Choosing N-representability conditions beyond P, Q and G: 10 electrons in 8 orbitals of diazirine with its C–H4 and C–H5 bonds stretched to 2.80 Å

Diazirine (CH₂N₂, SMILES C1N=N1, with its heavy atoms numbered from the left), with its C–H4 and C–H5 bonds stretched from 1.08 to 2.80 Å. Bond lengths in Å: C–N2, C–N3 1.44; N2–N3 1.22. We keep 10 electrons in 8 localized RHF/def2-SVP orbitals, and freeze the other 12. Filled in the mean field: 1 = sp(N2), 2 = sp(N3), 3 = sp(C), 4 = s(H4) − s(H5), 5 = π(C–N2–N3). Empty: 6 = π*(N2–N3), 7 = s(H4) + s(H5), 8 = p(C).

H = Σ h_pq E_pq + ½ Σ (pq|rs)(E_pq E_rs − δ_qr E_ps), where E_pq = a_p†a_q + b_p†b_q, and a and b annihilate up and down electrons. Our bounds are for this finite model, defined by these rounded integrals, with h_pq = h_qp, (pq|rs) = (qp|rs) = (rs|pq) and all others zero. Repulsion integrals under 5 were replaced by their mean field. All energies are in millihartree.
h11 = −3707, h22 = −3707, h33 = −3145, h44 = −1932, h55 = −3789, h66 = −3526, h77 = −1926, h88 = −3083, h12 = −1, h37 = 268, h45 = −29, h48 = −304, h58 = 133
(11|11) = 778, (11|22) = 285, (11|33) = 240, (11|44) = 144, (11|55) = 448, (11|66) = 511, (11|77) = 144, (11|88) = 302, (22|22) = 778, (22|33) = 240, (22|44) = 144, (22|55) = 448, (22|66) = 511, (22|77) = 144, (22|88) = 302, (33|33) = 583, (33|44) = 225, (33|55) = 299, (33|66) = 266, (33|77) = 236, (33|88) = 498, (44|44) = 314, (44|55) = 162, (44|66) = 153, (44|77) = 340, (44|88) = 217, (55|55) = 509, (55|66) = 526, (55|77) = 161, (55|88) = 374, (66|66) = 587, (66|77) = 152, (66|88) = 343, (77|77) = 377, (77|88) = 223, (88|88) = 529
(15|15) = 32, (16|16) = 59, (18|18) = 9, (25|25) = 32, (26|26) = 59, (28|28) = 9, (34|34) = 20, (35|35) = 8, (37|37) = 32, (38|38) = 79, (47|47) = 211, (48|48) = 27, (56|56) = 152, (58|58) = 58, (68|68) = 32, (78|78) = 25
(11|37) = −25, (11|45) = −7, (11|46) = −10, (11|48) = 35, (11|56) = 153, (11|58) = −71, (11|68) = −72, (22|37) = −25, (22|45) = −7, (22|46) = 10, (22|48) = 35, (22|56) = −153, (22|58) = −71, (22|68) = 72, (33|13) = −5, (33|23) = −5, (33|37) = −94, (33|45) = 20, (33|48) = 66, (33|58) = 80, (44|37) = 24, (44|48) = −31, (44|58) = 20, (55|37) = −35, (55|48) = 48, (55|58) = −52, (66|12) = −5, (66|37) = −29, (66|45) = −8, (66|48) = 42, (66|58) = −83, (77|37) = 27, (77|48) = −40, (77|58) = 21, (88|37) = −73, (88|45) = 18, (88|48) = 70, (88|58) = 69
(15|16) = 42, (15|18) = −16, (16|18) = −22, (16|26) = −11, (16|38) = 7, (16|47) = 5, (18|38) = −5, (25|26) = −42, (25|28) = −16, (26|28) = 22, (26|38) = −7, (26|47) = −5, (28|38) = −5, (34|35) = 8, (34|38) = 23, (34|47) = 52, (34|78) = −20, (35|38) = 24, (35|78) = −6, (37|45) = −5, (37|48) = −25, (37|58) = −16, (38|47) = 6, (38|78) = −19, (45|48) = 5, (45|58) = 11, (46|56) = −10, (46|68) = 5, (47|57) = −8, (47|78) = −66, (48|58) = 12, (56|68) = −67

How cheaply can we bound the energy E of the lowest singlet to within 3? The variational 2-RDM (two-electron reduced density matrix) lower bound, or bootstrap, is a semidefinite program. Its unknowns are the one- and two-body moments (expectation values), and it minimizes ⟨H⟩ under conditions that the true state meets. The moments that it finds, the minimizer, need not be those of any state. They can be taken real, and averaged over spin rotations and the changes of orbitals' signs that leave H unchanged. We start with the sum rules ⟨N⟩ = 10, ⟨E_pq N⟩ = 10⟨E_pq⟩ and ⟨S²⟩ = 0, and with ⟨O†O⟩ ≥ 0 for every O that removes two electrons (the P condition), adds two (Q) or moves one (G). At each step we try further conditions, going on to larger ones, up to a limit, if none gains much. We shortlist them by their results, and from that list keep the cheapest that meets the target, or else the cheapest that gains at least nine tenths as much as the best.

For orbital 1, say, α1 = a1†a1, β1 = b1†b1, α1′ = 1 − α1, n1 = E11, m1 = 2 − n1, q1 = n1 − 1, and z1, s1 and d1 project on zero, single and double occupation. A configuration lists the number of electrons in each orbital. The upper bound comes from a truncated configuration-interaction (CI) trial state, here multireference CISD (up to two electrons moved from 22222000, 22202020 or 22212001), at −19476.14. Its main configurations, with their weights rounded down, are 22222000 52.6%, 22202020 39.3%, 22212001 1.6%, 22220200 1.4%, 22200220 1.0%, 22022002 0.86%. We build several such states with the help of full CI, which is affordable here, and pick one with a small error. Full CI also guides the search, by showing how much is left to gain. Numbers are computed in floating point unless they are called proved. Proved bounds are rounded outwards. Unproved energies and gains can be off by 1 in their last digit, as we round them so that they add up. Working uses the printed numbers, an expectation value given without working uses the unrounded moments, and a 0 may be a small number rounded.

Step 1. P, Q and G give −19487.65, which leaves a gap of 11.51. We show a few of the moments, rounded, in units of 10⁻⁴. We mostly pick ones that differ a lot from the trial state's, or that a test below depends on.
moment | meaning | trial state | minimizer
m1n6 | holes in sp(N2) times electrons in π*(N2–N3) | 111 | 211
m3m5 | holes in sp(C) times holes in π(C–N2–N3) | 3 | 815
m5n6 | holes in π(C–N2–N3) times electrons in π*(N2–N3) | 1022 | 1320
m5n8 | holes in π(C–N2–N3) times electrons in p(C) | 77 | 980
E53² | a pair from sp(C) to π(C–N2–N3) | 85 | 174
E83² | a pair from sp(C) to p(C) | −2253 | −2862
E73E84 | electrons from sp(C) to orbital 7 and from orbital 4 to p(C) | 1089 | 1989
Against the trial state, the minimizer changes the terms of H that move no electrons by +14.5. Among the others, it saves most on moving a pair from sp(C) to p(C) (−4.8), then two electrons from sp(C) and orbital 4 to orbital 7 and p(C) (−4.8), then a pair from π(C–N2–N3) to p(C) (−4.5).

Erdahl's T1 condition is ⟨O†O + OO†⟩ ≥ 0 for any sum O of products of three annihilators. The three-body terms cancel. T2 is like T1, but for products of a creator followed by two annihilators. The negative eigenvalues of the whole T1 matrix, over spin orbitals, add up to −3647 in those units, with most weight on products of the orbitals 568 (8%), 458 (8%), 378 (8%) and 558 (6%). Those of T2 add up to −22835, led by 5†36 (3%), 6†58 (3%), 5†37 (3%) and 3†58 (3%).

To find the numbered tests, we scan thousands of simple inequalities at the minimizer, and pick a few that it breaks, favouring short ones with a large estimated gain.

(1) X = α1′ + α2′ + β5′ − α6 takes integer values, so X(X − 1) ≥ 0.
⟨½X(X − 1)⟩ = ⟨α6 + α1′α2′ + α1′β5′ − α1′α6 + α2′β5′ − α2′α6 − β5′α6⟩ = 397 + 1 + 13 − 54 + 13 − 54 − 331 = −15, which is impossible. The trial state gives 0.3.

(2) This tests the amplitude for moving a pair from π(C–N2–N3) to π*(N2–N3) with the T2 operators u = a5†a3a6, v = b3†b5a6 and w = b6†a3b5, writing (u,v) for ⟨u†v + vu†⟩.
(u,u) = ⟨α3α5′α6 + α3′α5α6′⟩ = ⟨α3′ − α3′α5′ − α3′α6 + α5′α6⟩ = 312 − 205 − 168 + 329 = 268
(v,v) = ⟨β3′β5α6 + β3β5′α6′⟩ = ⟨β5′ − β3′β5′ + β3′α6 − β5′α6⟩ = 365 − 205 + 175 − 331 = 4
(w,w) = ⟨α3β5β6′ + α3′β5′β6⟩ = ⟨1 − α3′ − β5′ − β6 + α3′β5′ + α3′β6 + β5′β6⟩ = 10000 − 312 − 365 − 397 + 202 + 175 + 329 = 9632
(u,v) = ⟨a5†b5†b3a3⟩ = 87
(u,w) = ⟨a6†b6†b5a5⟩ = −1686
(v,w) = ⟨a6†b6†b3a3⟩ = 154
For O = 11u − 10v + 2w, (O,O) = 121(268) + 100(4) + 4(9632) − 220(87) + 44(−1686) − 40(154) = −28128, which is impossible. The trial state gives 18361. Mixing in 28128/46489 ≈ 61% of the trial state would repair it, so alone it can close at most that much of the gap.

Braces limit O to some orbitals. Three sets in braces give the orbitals for each of O's three factors. We can ask that a few orbitals have a positive reduced density matrix, with only the electron numbers and spins that the other orbitals can complete. Its higher moments are new unknowns, shared with any other condition on those orbitals. A triangle inequality says that the probabilities of an occupation pattern on three spin orbitals and of its opposite have a nonnegative sum.
A condition's cost is its number of Lagrange multipliers: one for an equation or inequality, and r(r + 1)/2 for each spin block with r rows, which makes 6304 for P, Q and G. Its least eigenvalue is that of its matrix at the current minimizer, in the moments' units, with a row for each distinct product of operators. Its gain is the rise in the bound when we add it and solve again. A density matrix has a row for each allowed state. Higher moments are chosen to make the least eigenvalue as large as possible, even where kept conditions share them.
To search for good orbitals for a type of condition, we estimate the gains of many choices, solve with up to three of the most promising, and list the best. Other candidates may just take the orbitals of a numbered test. In all we solve with 11 conditions, and list 8.
condition | cost | least eigenvalue | gain
(2) alone | 1 | – | 0.45
density matrices of {3,5,6}, {3,5,8}, {4,5,8} and {5,6,8} | 420 | −21 | 3.33
T2 on {3,5,6} | 423 | −184 | 0.87
T1 on {6}{1,5,8}{1,2,3,4,5,8} | 456 | −79 | 1.35
T1 on {1,2,5,6,8} | 875 | −101 | 1.93
density matrix of {1,2,5,6} | 902 | −0.53 | 0.34
all triangle inequalities | 1120 | −35 | 0.03
T2 on {5,6,7}†{3,5,6,8}{3,5,6,8} | 1347 | −102 | 1.28
We keep the density matrices of {3,5,6}, {3,5,8}, {4,5,8} and {5,6,8}, and the gap falls to 8.18.

Step 2.
moment | meaning | trial state | minimizer
s7 | orbital 7 singly occupied | 134 | 360
m1n6 | holes in sp(N2) times electrons in π*(N2–N3) | 111 | 190
m5n6 | holes in π(C–N2–N3) times electrons in π*(N2–N3) | 1022 | 1227
q4m5 | excess electrons in orbital 4 times holes in π(C–N2–N3) | 82 | 464
E83² | a pair from sp(C) to p(C) | −2253 | −2701

The negative eigenvalues of T1 add up to −1729, led by 378 (12%), 348 (8%), 477 (6%) and 478 (6%). Those of T2 add up to −10419, led by 4†47 (3%), 4†38 (3%), 3†37 (2%) and 7†56 (2%).

(3) X = α1′ + α2′ + α5′ − β6 takes integer values, so X(X − 1) ≥ 0.
⟨½X(X − 1)⟩ = ⟨β6 + α1′α2′ + α1′α5′ − α1′β6 + α2′α5′ − α2′β6 − α5′β6⟩ = 366 + 2 + 7 − 47 + 7 − 47 − 308 = −20, which is impossible. The trial state gives 1.8.

(4) X = m1 + m2 + m5 − n6, or 6 less the electrons in sp(N2), sp(N3), π(C–N2–N3) and π*(N2–N3), takes integer values, so X² ≥ X.
⟨X⟩ = ⟨m1 + m2 + m5 − n6⟩ = 113 + 113 + 695 − 732 = 189
⟨X²⟩ = ⟨m1 + m2 + m5 + n6 + 2 z1 + 2 z2 + 2 z5 + 2 d6 + 2 m1m2 + 2 m1m5 − 2 m1n6 + 2 m2m5 − 2 m2n6 − 2 m5n6⟩ = 113 + 113 + 695 + 732 + 2(44) + 2(44) + 2(327) + 2(351) + 2(13) + 2(29) − 2(190) + 2(29) − 2(190) − 2(1227) = 113
⟨½X(X − 1)⟩ = ½(113) − ½(189) = −38, which is impossible. The trial state gives 16.9. So alone it can close at most 38/54.9 ≈ 69% of the gap.

Doublet or quartet limits O to that spin.
We solve with 13 conditions, and list 9.
condition | cost | least eigenvalue | gain
(3) alone | 1 | – | 0.20
(4) alone | 1 | – | 0.21
T2 on {4,5,8}†{3,7}{4,8} | 378 | −62 | 0.28
density matrices of {3,4,7}, {4,5,6}, {4,6,8} and {4,7,8} | 420 | −6.4 | 0.52
T1 on {3,7,8}{3,4,5,8}{4,5,7,8} | 796 | −70 | 2.16
T1 on {1,2,5,6,8} | 875 | −18 | 0.35
T1 on {3,4,5,7,8} | 875 | −78 | 2.24
density matrix of {1,2,5,6} | 902 | −0.62 | 0.85
quartet T2 on {3,4,5,7,8} | 1275 | −88 | 1.41
The last addition has raised the gain of the density matrix of {1,2,5,6} from 0.34 to 0.85. We keep T1 on {3,7,8}{3,4,5,8}{4,5,7,8}, and the gap falls to 6.02.

Step 3.
moment | meaning | trial state | minimizer
d6 | π*(N2–N3) doubly occupied | 303 | 350
m3n8 | holes in sp(C) times electrons in p(C) | 641 | 872
m5q7 | holes in π(C–N2–N3) times excess electrons in orbital 7 | −76 | −372
q4m5 | excess electrons in orbital 4 times holes in π(C–N2–N3) | 82 | 366
E65² | a pair from π(C–N2–N3) to π*(N2–N3) | −3092 | −3313

The negative eigenvalues of T1 add up to −619, led by 568 (12%), 566 (7%), 556 (6%) and 156 (6%). Those of T2 add up to −5602, led by 6†68 (2%), 4†47 (2%), 3†37 (2%) and 5†47 (2%).

T2′ extends T2 by letting each of its two squares add its own single annihilators, on any of the same orbitals, to O.
(5) This tests the amplitude for moving an electron from orbital 4 to p(C) with the T2′ operators u = b6†b4a6, v = b6†b5a6, w = b6†a6b8 and x = α1′a6.
(u,u) = ⟨β4α6β6′ + β4′α6′β6⟩ = ⟨β6 + β4α6 − β4β6 − α6β6⟩ = 358 + 270 − 267 − 350 = 11
(v,v) = ⟨β5α6β6′ + β5′α6′β6⟩ = ⟨α6 − β5′α6 + β5′β6 − α6β6⟩ = 358 − 302 + 300 − 350 = 6
(w,w) = ⟨α6β6′β8 + α6′β6β8′⟩ = ⟨β6 − α6β6 + α6β8 − β6β8⟩ = 358 − 350 + 42 − 42 = 8
(x,x) = ⟨α1′α6 + α1′α6′⟩ = ⟨α1′⟩ = 53
(u,v) = ⟨b4†b5α6 − b4†b5β6⟩ = 26 − 13 = 13
(u,w) = ⟨−b8†b4α6 + b8†b4β6⟩ = −(−1) + 13 = 14
(u,x) = ⟨b6†b4α1′⟩ = −6
(v,w) = ⟨−b8†b5α6 + b8†b5β6⟩ = −13 + 12 = −1
(v,x) = ⟨b6†b5α1′⟩ = 6
(w,x) = ⟨−b8†b6α1′⟩ = 14
For O = 2u − 2v − 2w + x, (O,O) = 4(11) + 4(6) + 4(8) + 53 − 8(13) − 8(14) + 4(−6) + 8(−1) − 4(6) − 4(14) = −175, which is impossible. The trial state gives 139. So alone it can close at most 175/314 ≈ 56% of the gap.

(6) X = α4 + α7 + α8 − α3′ − 1 takes integer values, so X(X − 1) ≥ 0.
⟨½X(X − 1)⟩ = ⟨1 + 2 α3′ − α4 − α7 − α8 − α3′α4 − α3′α7 − α3′α8 + α4α7 + α4α8 + α7α8⟩ = −15, which is impossible. The trial state gives 0.3.

Three-positivity is ⟨O†O⟩ ≥ 0 for every O with terms of degree one and three, with the three-body moments as new unknowns.
We solve with 20 conditions, and list 12. From a long list like this one we also drop some at random, but never the best of all.
condition | cost | least eigenvalue | gain
(6) alone | 1 | – | 0.14
(5) alone | 1 | – | 0.05
T1 on {1,2,5,6} | 220 | −11 | 0.08
T2′ on {1,6}†{6}{1,4,5,8} | 387 | −34 | 0.12
quartet T2 on {3,4,8}†{3,6,7,8}{4,6,7,8} | 465 | −11 | 0.12
density matrix of {3,4,7,8} | 902 | −0.57 | 0.66
three-positivity on {1,2,6} | 1094 | −6.8 | 0.05
all triangle inequalities | 1120 | −1.0 | 0.00
T2 on {1,2,3,6}†{6,8}{1,2,8} | 1200 | −21 | 0.17
density matrices of {1,2,6,8} and {3,4,7,8} | 1804 | −0.88 | 1.06
T1 on {1,2,4,5,6,8} | 2695 | −43 | 0.90
quartet T2 on {2,3,4,5,7,8}†{1,3,4,7}{3,4,5,7,8} | 3570 | −19 | 0.34
We keep the density matrices of {1,2,6,8} and {3,4,7,8}, and the gap falls to 4.96.

Step 4.
moment | meaning | trial state | minimizer
m5q7 | holes in π(C–N2–N3) times excess electrons in orbital 7 | −76 | −329
q4m5 | excess electrons in orbital 4 times holes in π(C–N2–N3) | 82 | 354
q4n6 | excess electrons in orbital 4 times electrons in π*(N2–N3) | 92 | 371
E65² | a pair from π(C–N2–N3) to π*(N2–N3) | −3092 | −3307
E83² | a pair from sp(C) to p(C) | −2253 | −2528
Against the trial state, the minimizer changes the terms of H that move no electrons by +9.6. Among the others, it saves most on moving a pair from π(C–N2–N3) to π*(N2–N3) (−3.3), then a pair from sp(C) to p(C) (−2.2), then two electrons from sp(C) and orbital 4 to orbital 7 and p(C) (−1.4).

The negative eigenvalues of T1 add up to −459, led by 568 (16%), 566 (10%), 556 (5%) and 456 (5%). Those of T2 add up to −3759, led by 5†57 (2%), 5†56 (2%), 5†45 (2%) and 7†56 (2%).

We solve with 18 conditions, and list 12.
condition | cost | least eigenvalue | gain
density matrices of {1,2,3}, {3,6,7}, {4,5,6} and {4,5,7} | 420 | −1.7 | 0.16
T2 on {4,5,6}†{4,5}{4,6,8} | 681 | −15 | 0.04
density matrix of {4,5,6,8} | 902 | −0.85 | 0.61
all triangle inequalities | 1120 | 5.2 | 0.00
T1 on {6,8}{3,4,5,6,8}{1,2,4,5,6,7,8} | 3546 | −14 | 0.03
quartet T2 on {4,5,6,7}†{1,4,5,6,7,8}{3,4,5,6,7,8} | 3570 | −21 | 0.07
T1 on {1,2,3,4,5,6,8} | 6958 | −35 | 0.71
T1 on {4,6,8}{3,4,5,6,7,8}{1,2,3,5,6,7,8} | 7732 | −14 | 0.13
quartet T2 on {3,4,5,6,7,8}†{1,4,5,6,7,8}{3,4,5,6,7,8} | 8001 | −28 | 0.19
all of T1 | 15792 | −37 | 1.10
T2 on {3,4,5,6,7,8}†{4,5,7,8}{3,5,6,7,8} | 20961 | −37 | 0.34
T2′ on {3,4,5,6,8}†{3,4,5,6,7,8}{3,4,5,6,7,8} | 21378 | −66 | 0.92
We keep all of T1, and the gap falls to 3.86.

Step 5.
moment | meaning | trial state | minimizer
m5q7 | holes in π(C–N2–N3) times excess electrons in orbital 7 | −76 | −280
q4m5 | excess electrons in orbital 4 times holes in π(C–N2–N3) | 82 | 285
q4n6 | excess electrons in orbital 4 times electrons in π*(N2–N3) | 92 | 304
E65² | a pair from π(C–N2–N3) to π*(N2–N3) | −3092 | −3302
E83² | a pair from sp(C) to p(C) | −2253 | −2508

The negative eigenvalues of T2 add up to −1177, led by 5†57 (3%), 5†45 (3%), 5†47 (3%) and 5†35 (3%).

condition | cost | least eigenvalue | gain
density matrices of {1,2,3}, {1,2,7}, {2,3,8} and {4,5,7} | 420 | −0.69 | 0.01
all triangle inequalities | 1120 | 1.4 | 0.00
T2′ on {3,4,5,6,8}†{3,4,5,6,7,8}{3,4,5,6,7,8} | 21378 | −28 | 0.62
T2 on {1,2,3,5,6}†{1,2,5,8}{1,2,3,4,6,8} | 23205 | −7.0 | 0.04
We keep T2′ on {3,4,5,6,8}†{3,4,5,6,7,8}{3,4,5,6,7,8}, and the gap falls to 3.24.

Step 6.
moment | meaning | trial state | minimizer
m3 | holes in sp(C) | 429 | 524
n6 | electrons in π*(N2–N3) | 624 | 709
n8 | electrons in p(C) | 583 | 667
E65² | a pair from π(C–N2–N3) to π*(N2–N3) | −3092 | −3280
E83² | a pair from sp(C) to p(C) | −2253 | −2481

The whole T1 matrix has hardly any negative part. The negative eigenvalues of T2 add up to −405, led by 4†47 (3%), 3†38 (3%), 1†16 (2%) and 2†26 (2%).

We solve with 8 conditions, and list 6.
condition | cost | least eigenvalue | gain
density matrices of {1,2,3}, {1,2,4}, {1,2,5} and {1,2,7} | 420 | −0.15 | 0.00
density matrix of {1,2,5,6} | 902 | −0.06 | 0.04
T1 on {1,2,3,4,5,6,7} | 6958 | 1.6 | 0.00
T2 on {1,2,3,5,6}†{1,2,3,5,6}{1,2,5,6,8} | 17385 | −2.4 | 0.01
T2 on {1,2,3,5,6}†{1,2,5,8}{1,2,3,4,6,8} | 23205 | −3.0 | 0.02
quartet T2 | 25200 | −4.6 | 0.03
We keep the density matrix of {1,2,5,6}, and the gap falls to 3.20.

In one more step we solve with 4 conditions, but the one that we would keep narrows the gap by only 1%. We stop without it.

These six additions cost 41092, and fall short of the target. Leaving out each addition in turn would lose 0.01, 0.00, 0.21, 0.58, 0.62 and 0.04. For comparison, P, Q and G would leave 4.98 with all of T1 at a cost of 15792, or 2.57 with all of T2′ at a cost of 164856.

For the conditions that we kept, the Lagrange multipliers write H as a constant plus terms with nonnegative expectation values (a sum-of-squares certificate, too long to print). Rounding them and the trial state, checking in exact arithmetic and rounding the result outwards proves −19479.34 ≤ E ≤ −19476.14.
Evaluating the certificate in the trial state shows where the remaining gap is, rounded so as to add up: 0.68 in Q, 0.33 in G, 0.05 in the density matrices of {3,5,6}, {3,5,8}, {4,5,8} and {5,6,8}, 0.15 in the density matrices of {1,2,6,8} and {3,4,7,8}, 0.97 in all of T1, 0.99 in T2′ on {3,4,5,6,8}†{3,4,5,6,7,8}{3,4,5,6,7,8} and 0.03 in the density matrix of {1,2,5,6}. The other conditions have under 0.01 each. Full CI gives −19478.45, so 2.31 of the gap is the trial state's own error.